Density-matrix conditions for a C₁₂H₁₀ non-Kekulé diradical with two pentagons in the Hubbard model

The molecule is C₁₂H₁₀, with the SMILES [CH2]C1=CC(=C)C2=C1C([CH2])=CC2=C. Its 12 carbons, numbered in that order, have one π orbital each, and the 13 bonds are 1–2–3–4–5, 6–7–8–9, 10–11–12, 2–7, 4–6, 6–11 and 8–10. The Hamiltonian is H = −t Σ hᵢⱼ + U Σ nᵢ↑nᵢ↓, where hᵢⱼ = Σσ (c†ᵢσ cⱼσ + h.c.) hops along a bond. Here t = 1 and U = 3, so energies are in units of t.

We bound E₀, the lowest energy of this finite lattice model with 12 π electrons and any spin, by minimizing ⟨H⟩ under conditions that every two-electron density matrix obeys. The dual solutions are verified in interval arithmetic.

Bounds are rounded outwards (lower ones down, upper ones up, after a tiny safety margin that can shift even round values). Gaps, gains and their percentages come from the printed numbers.

The Hückel levels are −2.514, −1.732, −1.481, −1, −0.572, 0 (twice), 0.311, 1, 1.732, 2.086 and 2.170, so 12 free electrons leave an open shell, with two in the two orbitals at 0. The best determinant found, with Sᶻ = 2, gives E₀ ≤ −7.019 and a Lanczos vector of spin 0 over 853,776 determinants gives E₀ ≤ −8.101, a correlation energy of 1.082.

Averaged over spin rotations and the four permutations of the atoms that preserve H, the one- and two-electron density matrices have 1431 distinct entries, which fix ⟨H⟩ and are tied by ⟨Σnᵢ⟩ = 12 and ⟨c†c(Σnᵢ − 12)⟩ = 0. Condition D asks for ⟨A†A⟩ ≥ 0 for every combination A of products cc, which gives blocks of 78 singlet and 66 triplet pairs. Alone, it lets all 66 electron pairs take the ground state of two electrons with the one-body terms divided by 11. That energy is at least −0.4173 for a singlet and −0.3861 for a triplet, so E₀ ≥ 66×(−0.4173) = −27.5418. This puts 10.48 electrons in one orbital.

Q does the same for c†c†, and G for c†c less a constant, with 144 charge and 144 spin operators. T1 and T2 ask for ⟨A†A + AA†⟩ ≥ 0 with A made of ccc or of c†cc, in which three-electron terms cancel. Here their terms lie on at most two atoms or on one of the 20 connected triples. Symmetry splits the blocks further.

conditions | largest block | seconds | E₀ ≥ | gap/correlation energy
DQ | 25 | 4.4 | −10.810 | 250%
DG | 38 | 15 | −8.726 | 58%
DQG | 38 | 16 | −8.641 | 50%
DQG + T1 | 44 | 20 | −8.530 | 40%
DQG + T2 terms within a bond | 38 | 18 | −8.641 | 50%
DQG + T2 terms on any two atoms | 106 | 22 | −8.526 | 39%
DQG + T1 + T2 | 136 | 33 | −8.413 | 29%

The optima found violate the missing conditions by these lowest eigenvalues, for A with a unit vector of coefficients over distinct products of spin orbitals.

optimum | Q (singlet, triplet) | G (charge, spin) | T1 (spin ½, 3/2) | T2 (spin ½, 3/2)
D | −4.5, −4.5 | −11, −52 | −4.1, −3.2 | −27, −27
DQ | imposed | −0.65, −0.53 | −0.094, −0.047 | −0.58, −0.50
DG | −0.063, −0.012 | imposed | −0.037, −0.016 | −0.043, −0.022
DQG | imposed | imposed | −0.016, −0.013 | −0.033, −0.019
DQG + T1 | imposed | imposed | imposed | −0.020, −0.018

A most violated T2 operator at the DQG optimum has 18%, 75% and 7% of its weight on one, two and three atoms. Of the 0.228 that T1 and T2 gain together, T1 alone brings 49% and T2 within bonds 0%. Taking one block out of DQG lowers its unrounded bound by 0.330 for G's spin block, 0.116 for G's charge block, 0.086 for D's singlets, 0.083 for Q's singlets and 0.002 for D's triplets, and by under 0.001 for Q's triplets. Some of the uncertified optimal moments compare with the symmetry-averaged trial state's as follows.

moment | DQ | DQG | all five | trial state
⟨n₁⟩ | 0.985 | 0.985 | 0.986 | 0.980
⟨n₂⟩ | 0.999 | 0.998 | 0.998 | 0.995
⟨n₃⟩ | 1.012 | 1.011 | 1.009 | 1.022
⟨n₆⟩ | 1.020 | 1.024 | 1.022 | 1.028
⟨n₁↑n₁↓⟩ | 0.044 | 0.072 | 0.077 | 0.083
⟨n₂↑n₂↓⟩ | 0.071 | 0.137 | 0.148 | 0.150
⟨n₃↑n₃↓⟩ | 0.056 | 0.101 | 0.111 | 0.128
⟨n₆↑n₆↓⟩ | 0.077 | 0.135 | 0.151 | 0.166
⟨h₁₂⟩ | 1.327 | 1.168 | 1.177 | 1.242
⟨h₂₃⟩ | 0.937 | 0.926 | 0.932 | 0.923
⟨h₂₇⟩ | 0.656 | 0.778 | 0.781 | 0.677
⟨h₆₇⟩ | 1.312 | 1.067 | 1.120 | 1.291
⟨S₁·S₂⟩ | −0.899 | −0.366 | −0.349 | −0.365
⟨S₂·S₃⟩ | −0.525 | −0.216 | −0.214 | −0.200
⟨S₂·S₇⟩ | −0.226 | −0.139 | −0.130 | −0.085
⟨S₆·S₇⟩ | −0.873 | −0.266 | −0.284 | −0.344
natural occupation 5 | 1.842 | 1.629 | 1.631 | 1.763
natural occupation 6 | 1.005 | 1.028 | 1.011 | 0.999
natural occupation 7 | 0.993 | 0.959 | 0.972 | 0.996
natural occupation 8 | 0.158 | 0.437 | 0.447 | 0.316

As U varies, the first three rungs give these lower bounds.

U | best determinant | trial spin | E₀ ≤ | DQ | DG | DQG | last gap/correlation energy
−4 | −29.354 | 0 | −30.912 | −264.001 | −31.663 | −31.553 | 41%
1 | −11.789 | 0 | −11.983 | −12.744 | −12.096 | −12.077 | 48%
2 | −9.139 | 0 | −9.825 | −11.632 | −10.185 | −10.131 | 45%
4 | −5.596 | 0 | −6.765 | −10.153 | −7.587 | −7.484 | 62%
8 | −2.952 | 1 | −3.866 | −8.357 | −4.859 | −4.759 | 98%
16 | −1.373 | 1 | −2.011 | −6.384 | −2.755 | −2.701 | 108%